What an optimal T2′ certificate looks like

Example 1: cyclic ozone, in cc-pVDZ

Cyclic ozone (O₃, SMILES O1OO1, with its heavy atoms numbered from the left). Its nuclei are fixed at these points, in Å:
O1 0 0 −0.79
O2 −0.685 0 0.395
O3 0.685 0 0.395
We keep 18 electrons in 39 localized RHF/cc-pVDZ orbitals, and freeze 6 core electrons. Filled in Hartree–Fock: 1 = s(O1), 2 = py(O1), 3 = σ(O1–O2), 4 = σ(O1–O3), 5 = s(O2), 6 = py(O2), 7 = σ(O2–O3), 8 = s(O3), 9 = py(O3). Empty: 10 = σ*(O1–O2), 11 = σ*(O1–O3), 12 = σ*(O2–O3). Outer (empty, and beyond the valence shells): 13–21 = s, px, py, pz, dxy, dyz, dz², dxz, dx²−y² on O1; 22–30 = s, px, py, pz, dxy, dyz, dz², dxz, dx²−y² on O2; 31–39 = s, px, py, pz, dxy, dyz, dz², dxz, dx²−y² on O3.

H is the Hamiltonian in these orbitals, defined by its integrals rounded to doubles, and E₀ is its lowest singlet energy, in this finite basis and not the continuum. Energies are in millihartree, measured from the Hartree–Fock energy, rounded to −224.25996 hartree. Hartree–Fock means the solution that our iterations reach, which need not be the lowest. Bounds are proved, rounding errors included, and other numbers are only computed. The bounds are rounded outwards, and the windows between them come from the printed numbers. A solve can stop short of its optimum, usually by under 0.1 millihartree, so two solves of the same program can differ slightly.

A lower bound L comes from a semidefinite program that writes H − L as a sum of squares, plus terms that vanish at this electron number and spin. The P, Q and G conditions supply the squares O†O in which O is a sum of terms a_p a_q (P), of terms a†_p a†_q (Q), or of terms a†_p a_q and a constant (G). The T2′ condition supplies (C + u)†(C + u) + (C + v)(C + v)†, whose three-body parts cancel. Here C is a sum of cubic terms a†_p a_q a_r, and u and v are sums of single annihilators. We use the doublet part of T2′, in which C has spin ½ and is a sum of terms E_pq a_r, where E_pq = a†_p↑ a_q↑ + a†_p↓ a_q↓. The dual program minimizes the energy over one- and two-electron density matrices that give the vanishing terms a zero mean and no allowed square a negative one. No real state need have these relaxed density matrices. A square's mean is a quadratic form in its coefficients, so each condition says that this form's matrix has no negative eigenvalue. To write it, we normal-order the terms with respect to Hartree–Fock, and count distinct products of spin-orbital operators as orthonormal.

An upper bound comes from a trial state, for which we try two or more choices of orbitals and starting point, suggested by a rough solve with T2′, and keep the most promising. Apart from the bound, we compute the state's second-order perturbation correction, from a random sample of its terms if there are too many to sum. After the rough solve, each solve starts near the trial state's density matrices or from an earlier solution, so a relaxed value that hardly affects the lower bound can stay too close to the trial state's.

A selected-CI trial state of about 1 million determinants in localized orbitals gives E₀ ≤ −573.5, and second-order perturbation theory would lower its energy by 13.4. P, Q and G give E₀ ≥ −778.8, so the window between the bounds is 205.3 wide. Adding T2′ gives E₀ ≥ −595.8, a window of 22.3.

Where the energy is. The pair energy of two occupied orbitals is the mean of the terms of H that move an electron from each into the empty orbitals.
pair (a selection) | in the trial state | relaxed, with P, Q and G | relaxed, with T2′ too
1,1: s(O1), s(O1) | −17.0 | −29.4 | −17.9
1,2: s(O1), py(O1) | −20.8 | −28.1 | −22.1
1,7: s(O1), σ(O2–O3) | −2.5 | −3.7 | −2.8
2,2: py(O1), py(O1) | −17.8 | −23.4 | −18.7
4,5: σ(O1–O3), s(O2) | −2.5 | −3.6 | −2.8
4,7: σ(O1–O3), σ(O2–O3) | −18.9 | −26.7 | −20.1
7,7: σ(O2–O3), σ(O2–O3) | −34.3 | −44.6 | −35.4
7,8: σ(O2–O3), s(O3) | −13.3 | −18.2 | −14.4
7,9: σ(O2–O3), py(O3) | −18.8 | −24.2 | −20.0

Where the slack is. The certificate isn't unique, since a conserved quantity such as N̂ times an annihilator can be moved between C and u and v. We move all of those out of C, which makes its coefficients traceless. A block's weight is the sum of its squared coefficients, its rank counts its orthogonal squares that weigh over 1 millihartree, and its slack is the mean of its squares in the trial state. The slacks add up to the window, apart from rounding. A spin multiplet of squares counts once in the rank, and in full in the weight. With T2′, the ranks can depend on how many squares our solver starts with, and need not be what the optimum requires. With P, Q and G alone:
block | rank | weight | slack
singlet P | 459 | 51000 | 31.21
triplet P | 351 | 120000 | 25.50
singlet Q | 33 | 2800 | 10.83
triplet Q | 4 | 1100 | 6.00
singlet G | 273 | 90000 | 97.36
triplet G | 169 | 44000 | 34.34
With T2′:
block | rank | weight | slack
singlet P | 109 | 6700 | 0.20
triplet P | 61 | 3700 | 0.01
singlet Q | 3 | 210 | 0.08
triplet Q | 0 | under 1 | 0.00
singlet G | 21 | 7900 | 3.22
triplet G | 3 | 15 | 0.00
T2′ | 47 | 130000 | 18.69

Dressed annihilators. The Hartree–Fock state is annihilated by a_s if s is empty and by a†_s if s is filled. So call a_s the leading term of s, in u if s is empty and in v if it is filled. Let Z be the Gram matrix of the T2′ squares' coefficients, shared equally between the two spins, and let W be its block on the leading terms. Column s of Z W⁻¹ defines a square τ_s with the coefficient 1 on the leading term of s and 0 on the other leading terms. With no repulsion, W could be f − μ on the empty orbitals and μ − f on the filled ones, for the Fock matrix f and a Fermi level μ. The table compares them, for the valence orbitals and one outer orbital of each type. It then gives, in thousandths, the trial state's mean of the leading term's square alone (n_s or 1 − n_s, for one spin), its mean of τ_s, and the mean of τ_s at the relaxed density matrices of P, Q and G, where a negative value is a violation. We start the solver with each W_ss near |f_ss − μ|. We stop it once the bound has settled, so a W_ss that hardly affects the bound can still be well off its optimal value.
orbital (a selection) | f_ss | W_ss | leading term alone | τ_s | τ_s, relaxed
1 s(O1) | −1119 | 656 | 12.9 | 0.69 | −9.3
2 py(O1) | −637 | 181 | 12.7 | 1.13 | 15.8
3 σ(O1–O2) | −992 | 581 | 32.7 | 1.04 | −16.2
4 σ(O1–O3) | −992 | 581 | 32.7 | 1.04 | −16.2
5 s(O2) | −1120 | 656 | 12.9 | 0.70 | −9.3
6 py(O2) | −637 | 181 | 12.7 | 1.13 | 15.7
7 σ(O2–O3) | −990 | 580 | 32.8 | 1.05 | −16.2
8 s(O3) | −1120 | 656 | 12.9 | 0.70 | −9.3
9 py(O3) | −637 | 181 | 12.7 | 1.13 | 15.7
10 σ*(O1–O2) | 264 | 111 | 34.7 | 1.95 | −3.1
11 σ*(O1–O3) | 264 | 112 | 34.7 | 1.94 | −3.1
12 σ*(O2–O3) | 263 | 110 | 34.8 | 1.97 | −3.0
13 outer s(O1) | 2000 | 1794 | 3.2 | 0.14 | −0.8
14 outer px(O1) | 1252 | 1081 | 2.3 | 0.16 | −0.7
17 outer dxy(O1) | 2878 | 2651 | 1.9 | 0.10 | −1.5

Off the diagonal:
orbitals (a selection) | f_st | W_st
4,8 (occupied) | −241 | 203
3,4 (occupied) | −209 | 180
2,6 (occupied) | −97 | 90
6,9 (occupied) | −96 | 89
30,39 (empty) | −482 | −460
26,35 (empty) | 445 | 404
13,19 (empty) | 437 | 403
19,29 (empty) | 425 | 399

Double excitations. If the state has the amplitude t on the excitation i↑ j↓ → a↑ b↓, then to first order τ_a needs the term −t E_bj a_i and τ_i the term t E_jb a_a, in order to vanish on it. First-order perturbation theory with the diagonal of f gives t = −(ai|bj)/Δ, where Δ = f_aa + f_bb − f_ii − f_jj. The trial state's counterpart is ⟨a†_a↑ a†_b↓ a_j↓ a_i↑⟩.
i,j → a,b (a selection) | (ai|bj) | Δ | first-order t | trial state | coefficient in τ_a | in τ_i
1,1 → 13,13: s(O1), s(O1) → outer s(O1), outer s(O1) | 101 | 6238 | −0.016 | −0.020 | 0.020 | −0.015
1,2 → 13,15: s(O1), py(O1) → outer s(O1), outer py(O1) | 107 | 4935 | −0.022 | −0.023 | 0.025 | −0.016
1,3 → 10,10: s(O1), σ(O1–O2) → σ*(O1–O2), σ*(O1–O2) | −14 | 2639 | 0.005 | 0.021 | −0.027 | 0.022
2,2 → 11,11: py(O1), py(O1) → σ*(O1–O3), σ*(O1–O3) | 28 | 1802 | −0.016 | −0.022 | 0.029 | −0.045
2,2 → 17,17: py(O1), py(O1) → outer dxy(O1), outer dxy(O1) | 117 | 7030 | −0.017 | −0.018 | 0.018 | −0.017
2,2 → 18,18: py(O1), py(O1) → outer dyz(O1), outer dyz(O1) | 116 | 7114 | −0.016 | −0.017 | 0.018 | −0.016
2,2 → 21,21: py(O1), py(O1) → outer dx²−y²(O1), outer dx²−y²(O1) | 116 | 7074 | −0.016 | −0.018 | 0.018 | −0.017
3,2 → 10,15: σ(O1–O2), py(O1) → σ*(O1–O2), outer py(O1) | −86 | 3072 | 0.028 | 0.025 | −0.028 | 0.027
3,3 → 10,10: σ(O1–O2), σ(O1–O2) → σ*(O1–O2), σ*(O1–O2) | 223 | 2512 | −0.089 | −0.114 | 0.125 | −0.116
4,7 → 11,12: σ(O1–O3), σ(O2–O3) → σ*(O1–O3), σ*(O2–O3) | 88 | 2509 | −0.035 | −0.038 | 0.045 | −0.044
5,5 → 12,12: s(O2), s(O2) → σ*(O2–O3), σ*(O2–O3) | 70 | 2766 | −0.025 | −0.030 | 0.034 | −0.044
5,7 → 12,12: s(O2), σ(O2–O3) → σ*(O2–O3), σ*(O2–O3) | −14 | 2636 | 0.005 | 0.021 | −0.027 | 0.022
7,7 → 12,12: σ(O2–O3), σ(O2–O3) → σ*(O2–O3), σ*(O2–O3) | 223 | 2506 | −0.089 | −0.114 | 0.126 | −0.117
9,9 → 12,12: py(O3), py(O3) → σ*(O2–O3), σ*(O2–O3) | 28 | 1800 | −0.016 | −0.022 | 0.030 | −0.045
9,9 → 33,33: py(O3), py(O3) → outer py(O3), outer py(O3) | 150 | 3632 | −0.041 | −0.046 | 0.047 | −0.022
9,9 → 36,36: py(O3), py(O3) → outer dyz(O3), outer dyz(O3) | 117 | 7050 | −0.017 | −0.018 | 0.018 | −0.016

Other terms. These are the largest coefficients of E_pq a_r in some of the τ_s. Before each we give the integral (sr|pq), to which its product with a†_s contributes.

τ_1, led by s(O1):
p,q,r | (sr|pq) | coefficient
16,16,1: outer pz(O1), outer pz(O1), s(O1) | 609 | −0.09
15,13,2: outer py(O1), outer s(O1), py(O1) | 108 | −0.09
1,1,1: s(O1), s(O1), s(O1) | 874 | −0.08
15,15,1: outer py(O1), outer py(O1), s(O1) | 622 | −0.08
13,16,1: outer s(O1), outer pz(O1), s(O1) | −97 | 0.08
1,2,2: s(O1), py(O1), py(O1) | 143 | −0.08
13,13,1: outer s(O1), outer s(O1), s(O1) | 646 | −0.07
2,2,1: py(O1), py(O1), s(O1) | 777 | −0.07

τ_6, led by py(O2):
p,q,r | (sr|pq) | coefficient
24,24,6: outer py(O2), outer py(O2), py(O2) | 652 | −0.29
6,6,6: py(O2), py(O2), py(O2) | 830 | −0.23
24,22,5: outer py(O2), outer s(O2), s(O2) | 108 | −0.18
26,26,6: outer dxy(O2), outer dxy(O2), py(O2) | 780 | −0.15
27,27,6: outer dyz(O2), outer dyz(O2), py(O2) | 780 | −0.15
22,22,6: outer s(O2), outer s(O2), py(O2) | 640 | −0.15
5,6,5: s(O2), py(O2), s(O2) | 143 | −0.14
30,30,6: outer dx²−y²(O2), outer dx²−y²(O2), py(O2) | 783 | −0.14

τ_12, led by σ*(O2–O3):
p,q,r | (sr|pq) | coefficient
8,8,7: s(O3), s(O3), σ(O2–O3) | −199 | −0.15
5,5,7: s(O2), s(O2), σ(O2–O3) | 199 | 0.15
6,6,7: py(O2), py(O2), σ(O2–O3) | 187 | 0.14
9,9,7: py(O3), py(O3), σ(O2–O3) | −187 | −0.14
12,7,32: σ*(O2–O3), σ(O2–O3), outer px(O3) | 78 | −0.13
35,35,7: outer dxy(O3), outer dxy(O3), σ(O2–O3) | −178 | −0.13
26,26,7: outer dxy(O2), outer dxy(O2), σ(O2–O3) | 178 | 0.13
12,7,7: σ*(O2–O3), σ(O2–O3), σ(O2–O3) | 223 | 0.13

τ_33, led by outer py(O3):
p,q,r | (sr|pq) | coefficient
33,9,9: outer py(O3), py(O3), py(O3) | 150 | 0.05
38,38,9: outer dxz(O3), outer dxz(O3), py(O3) | −163 | −0.03
33,9,33: outer py(O3), py(O3), outer py(O3) | −134 | 0.03
34,11,9: outer pz(O3), σ*(O1–O3), py(O3) | 79 | 0.03
32,12,9: outer px(O3), σ*(O2–O3), py(O3) | 78 | 0.03
12,7,9: σ*(O2–O3), σ(O2–O3), py(O3) | 86 | 0.03
11,4,9: σ*(O1–O3), σ(O1–O3), py(O3) | 86 | 0.03
37,37,9: outer dz²(O3), outer dz²(O3), py(O3) | −167 | −0.03

How the squares rebuild H. The term a†_s↑ a†_p↓ a_q↓ a_r↑ has the coefficient (sr|pq) in H. The T2′ squares supply it through products of a cubic term with a single operator from u or v, which can carry any of the four indices, and through products of two cubic terms. Up to rounding, the parts in each row add up to the integral.
integral (a selection) | value | single s | single r | single p | single q | two cubic terms | P | Q and G
(1,2|21,2) | −110 | 0 | −6 | −75 | −7 | −5 | 0 | −17
(2,21|13,15) | −84 | −7 | −63 | −1 | 9 | −6 | 0 | −15
(4,11|34,11) | 80 | 25 | −2 | 28 | −12 | 17 | −1 | 25
(5,6|5,6) | 143 | 47 | 10 | 47 | 10 | 2 | 1 | 26
(5,6|22,24) | 108 | 36 | 23 | 9 | 11 | 23 | 0 | 5
(5,6|30,6) | −109 | 0 | −6 | −76 | −7 | −5 | 0 | −16
(7,12|7,12) | 223 | 58 | 16 | 58 | 16 | 29 | 3 | 42
(8,9|11,36) | 72 | 31 | 2 | 0 | 31 | 5 | 0 | 3
(9,33|9,33) | 150 | 5 | 51 | 5 | 51 | 7 | 2 | 30
(13,14|13,14) | 77 | 0 | 7 | 0 | 7 | 14 | 46 | 4
(13,15|13,15) | 109 | 18 | 10 | 18 | 10 | 32 | 15 | 6

Example 2: hydrogen peroxide with its H3–O1–O2–H4 dihedral at 60°, in 6-31G*

The definitions and methods carry over from above, with every symbol now referring to this example.

Hydrogen peroxide (H₂O₂, SMILES OO, with its heavy atoms numbered from the left), turned about its O1–O2 bond so that the dihedral H3–O1–O2–H4 is 60° (from 180°). Its nuclei are fixed at these points, in Å:
O1 −0.138 −0.697 −0.091
O2 0.138 0.697 −0.091
H3 0.286 −0.987 0.727
H4 −0.286 0.987 0.727
We keep 14 electrons in 30 localized RHF/6-31G* orbitals, and freeze 4 core electrons. Filled in Hartree–Fock: 1 = sp(O1), 2 = p(O1), 3 = σ(O1–O2), 4 = σ(O1–H3), 5 = sp(O2), 6 = p(O2), 7 = σ(O2–H4). Empty: 8 = σ*(O1–O2), 9 = σ*(O1–H3), 10 = σ*(O2–H4). Outer (empty, and beyond the valence shells): 11–19 = s, px, py, pz, dxy, dyz, dz², dxz, dx²−y² on O1; 20–28 = s, px, py, pz, dxy, dyz, dz², dxz, dx²−y² on O2; 29 = s on H3; 30 = s on H4.

Energies are in millihartree, measured from the Hartree–Fock energy, rounded to −150.75551 hartree.

A selected-CI trial state of about 1 million determinants in localized orbitals gives E₀ ≤ −378.1, and second-order perturbation theory would lower its energy by 6.6. P, Q and G give E₀ ≥ −483.0, so the window between the bounds is 104.9 wide. Adding T2′ gives E₀ ≥ −386.6, a window of 8.5.

Where the energy is.
pair (a selection) | in the trial state | relaxed, with P, Q and G | relaxed, with T2′ too
1,2: sp(O1), p(O1) | −21.6 | −26.1 | −22.4
1,3: sp(O1), σ(O1–O2) | −14.4 | −18.2 | −15.0
1,4: sp(O1), σ(O1–H3) | −11.6 | −12.9 | −12.2
2,5: p(O1), sp(O2) | −1.0 | −1.6 | −1.2
3,3: σ(O1–O2), σ(O1–O2) | −34.9 | −43.3 | −35.3
3,6: σ(O1–O2), p(O2) | −19.9 | −24.9 | −20.6
3,7: σ(O1–O2), σ(O2–H4) | −14.8 | −19.6 | −15.5
4,6: σ(O1–H3), p(O2) | −0.8 | −1.5 | −0.9
5,5: sp(O2), sp(O2) | −17.6 | −27.6 | −18.2
6,6: p(O2), p(O2) | −17.4 | −21.8 | −17.9
6,7: p(O2), σ(O2–H4) | −20.7 | −25.8 | −21.5
7,7: σ(O2–H4), σ(O2–H4) | −23.4 | −32.4 | −23.9

Where the slack is. With P, Q and G alone:
block | rank | weight | slack
singlet P | 275 | 33000 | 17.48
triplet P | 209 | 66000 | 14.42
singlet Q | 18 | 2100 | 5.55
triplet Q | 2 | 290 | 1.36
singlet G | 162 | 55000 | 47.65
triplet G | 104 | 28000 | 18.36
With T2′:
block | rank | weight | slack
singlet P | 93 | 6700 | 0.08
triplet P | 59 | 5000 | 0.01
singlet Q | 1 | 81 | 0.02
triplet Q | 0 | under 1 | 0.00
singlet G | 16 | 4000 | 1.15
triplet G | 5 | 81 | 0.00
T2′ | 34 | 76000 | 7.12

Dressed annihilators.
orbital (a selection) | f_ss | W_ss | leading term alone | τ_s | τ_s, relaxed
1 sp(O1) | −873 | 554 | 13.1 | 0.41 | −5.1
2 p(O1) | −542 | 235 | 14.1 | 0.48 | 4.0
3 σ(O1–O2) | −868 | 592 | 32.5 | 0.59 | −13.8
4 σ(O1–H3) | −1009 | 724 | 15.2 | 0.31 | −6.3
5 sp(O2) | −873 | 554 | 13.1 | 0.41 | −5.1
6 p(O2) | −542 | 235 | 14.1 | 0.48 | 4.0
7 σ(O2–H4) | −1009 | 724 | 15.2 | 0.31 | −6.3
8 σ*(O1–O2) | 348 | 64 | 33.8 | 0.93 | −4.1
9 σ*(O1–H3) | 524 | 295 | 12.9 | 0.33 | −1.4
10 σ*(O2–H4) | 524 | 295 | 12.9 | 0.32 | −1.4
11 outer s(O1) | 1828 | 1539 | 3.1 | 0.08 | −0.5
12 outer px(O1) | 1236 | 982 | 7.0 | 0.13 | −1.0
15 outer dxy(O1) | 2257 | 1947 | 2.3 | 0.08 | −1.5
29 outer s(H3) | 1063 | 843 | 0.9 | 0.10 | 0.0

Off the diagonal:
orbitals (a selection) | f_st | W_st
1,4 (occupied) | −288 | 259
3,5 (occupied) | −202 | 170
3,7 (occupied) | −170 | 143
2,7 (occupied) | 51 | −45
9,29 (empty) | 406 | 333
16,25 (empty) | 377 | 351
18,29 (empty) | 368 | 344
22,28 (empty) | 339 | 315

Double excitations.
i,j → a,b (a selection) | (ai|bj) | Δ | first-order t | trial state | coefficient in τ_a | in τ_i
1,1 → 8,8: sp(O1), sp(O1) → σ*(O1–O2), σ*(O1–O2) | 56 | 2442 | −0.023 | −0.029 | 0.028 | −0.042
1,2 → 11,12: sp(O1), p(O1) → outer s(O1), outer px(O1) | 77 | 4479 | −0.017 | −0.019 | 0.020 | −0.011
1,3 → 8,8: sp(O1), σ(O1–O2) → σ*(O1–O2), σ*(O1–O2) | −10 | 2437 | 0.004 | 0.022 | −0.026 | 0.024
2,2 → 9,9: p(O1), p(O1) → σ*(O1–H3), σ*(O1–H3) | 26 | 2132 | −0.012 | −0.015 | 0.017 | −0.021
2,2 → 19,19: p(O1), p(O1) → outer dx²−y²(O1), outer dx²−y²(O1) | 75 | 5850 | −0.013 | −0.015 | 0.015 | −0.015
3,1 → 8,11: σ(O1–O2), sp(O1) → σ*(O1–O2), outer s(O1) | −57 | 3917 | 0.015 | 0.015 | −0.017 | 0.016
3,2 → 8,12: σ(O1–O2), p(O1) → σ*(O1–O2), outer px(O1) | −75 | 2994 | 0.025 | 0.024 | −0.027 | 0.025
3,3 → 8,8: σ(O1–O2), σ(O1–O2) → σ*(O1–O2), σ*(O1–O2) | 222 | 2432 | −0.091 | −0.122 | 0.136 | −0.124
3,4 → 8,9: σ(O1–O2), σ(O1–H3) → σ*(O1–O2), σ*(O1–H3) | 70 | 2749 | −0.025 | −0.024 | 0.028 | −0.026
4,4 → 29,29: σ(O1–H3), σ(O1–H3) → outer s(H3), outer s(H3) | 62 | 4144 | −0.015 | −0.016 | 0.017 | −0.013
5,5 → 10,10: sp(O2), sp(O2) → σ*(O2–H4), σ*(O2–H4) | 40 | 2794 | −0.014 | −0.019 | 0.021 | −0.024
5,5 → 20,20: sp(O2), sp(O2) → outer s(O2), outer s(O2) | 81 | 5402 | −0.015 | −0.018 | 0.019 | −0.013
5,5 → 20,23: sp(O2), sp(O2) → outer s(O2), outer pz(O2) | −57 | 4906 | 0.012 | 0.015 | −0.016 | 0.010
5,5 → 23,23: sp(O2), sp(O2) → outer pz(O2), outer pz(O2) | 61 | 4410 | −0.014 | −0.017 | 0.018 | −0.014
5,7 → 10,10: sp(O2), σ(O2–H4) → σ*(O2–H4), σ*(O2–H4) | −16 | 2930 | 0.005 | 0.018 | −0.022 | 0.018
6,6 → 8,8: p(O2), p(O2) → σ*(O1–O2), σ*(O1–O2) | 27 | 1780 | −0.015 | −0.023 | 0.027 | −0.039
6,6 → 21,21: p(O2), p(O2) → outer px(O2), outer px(O2) | 115 | 3556 | −0.032 | −0.036 | 0.039 | −0.025
6,6 → 21,23: p(O2), p(O2) → outer px(O2), outer pz(O2) | 59 | 3652 | −0.016 | −0.019 | 0.020 | −0.012
6,6 → 27,27: p(O2), p(O2) → outer dxz(O2), outer dxz(O2) | 93 | 5568 | −0.017 | −0.019 | 0.020 | −0.018
7,6 → 10,21: σ(O2–H4), p(O2) → σ*(O2–H4), outer px(O2) | −83 | 3311 | 0.025 | 0.025 | −0.024 | 0.022
7,6 → 10,23: σ(O2–H4), p(O2) → σ*(O2–H4), outer pz(O2) | −49 | 3407 | 0.014 | 0.015 | −0.014 | 0.013
7,7 → 10,10: σ(O2–H4), σ(O2–H4) → σ*(O2–H4), σ*(O2–H4) | 180 | 3066 | −0.059 | −0.075 | 0.070 | −0.066

Other terms.

τ_2, led by p(O1):
p,q,r | (sr|pq) | coefficient
12,12,2: outer px(O1), outer px(O1), p(O1) | 623 | −0.14
2,2,2: p(O1), p(O1), p(O1) | 790 | −0.11
14,14,2: outer pz(O1), outer pz(O1), p(O1) | 570 | −0.09
12,11,1: outer px(O1), outer s(O1), sp(O1) | 70 | −0.09
18,18,2: outer dxz(O1), outer dxz(O1), p(O1) | 677 | −0.08
6,6,2: p(O2), p(O2), p(O1) | 335 | 0.08
11,11,2: outer s(O1), outer s(O1), p(O1) | 576 | −0.08
27,27,2: outer dxz(O2), outer dxz(O2), p(O1) | 332 | 0.07

τ_8, led by σ*(O1–O2):
p,q,r | (sr|pq) | coefficient
5,5,3: sp(O2), sp(O2), σ(O1–O2) | −188 | −0.17
1,1,3: sp(O1), sp(O1), σ(O1–O2) | 188 | 0.17
2,2,3: p(O1), p(O1), σ(O1–O2) | 180 | 0.17
6,6,3: p(O2), p(O2), σ(O1–O2) | −180 | −0.17
27,27,3: outer dxz(O2), outer dxz(O2), σ(O1–O2) | −137 | −0.16
18,18,3: outer dxz(O1), outer dxz(O1), σ(O1–O2) | 137 | 0.16
4,4,3: σ(O1–H3), σ(O1–H3), σ(O1–O2) | 159 | 0.15
7,7,3: σ(O2–H4), σ(O2–H4), σ(O1–O2) | −159 | −0.15

How the squares rebuild H.
integral (a selection) | value | single s | single r | single p | single q | two cubic terms | P | Q and G
(1,2|1,2) | 109 | 38 | 10 | 38 | 10 | 0 | 1 | 11
(1,2|11,12) | 70 | 24 | 18 | 4 | 7 | 15 | 0 | 2
(1,2|18,2) | −70 | −1 | −5 | −49 | −4 | −3 | 0 | −7
(3,8|3,8) | 222 | 66 | 11 | 66 | 11 | 34 | 2 | 33
(3,8|22,8) | 87 | 31 | −1 | 26 | −3 | 16 | −1 | 19
(4,9|4,9) | 180 | 44 | 28 | 44 | 28 | 4 | 10 | 23
(6,7|6,7) | 62 | 11 | 16 | 11 | 16 | −1 | 1 | 8
(7,30|10,30) | −70 | −16 | −14 | 0 | −26 | 1 | −15 | −1
(9,29|9,29) | 108 | −1 | 9 | −1 | 9 | −6 | 98 | 0
(11,12|11,12) | 85 | 12 | 9 | 12 | 9 | 23 | 19 | 2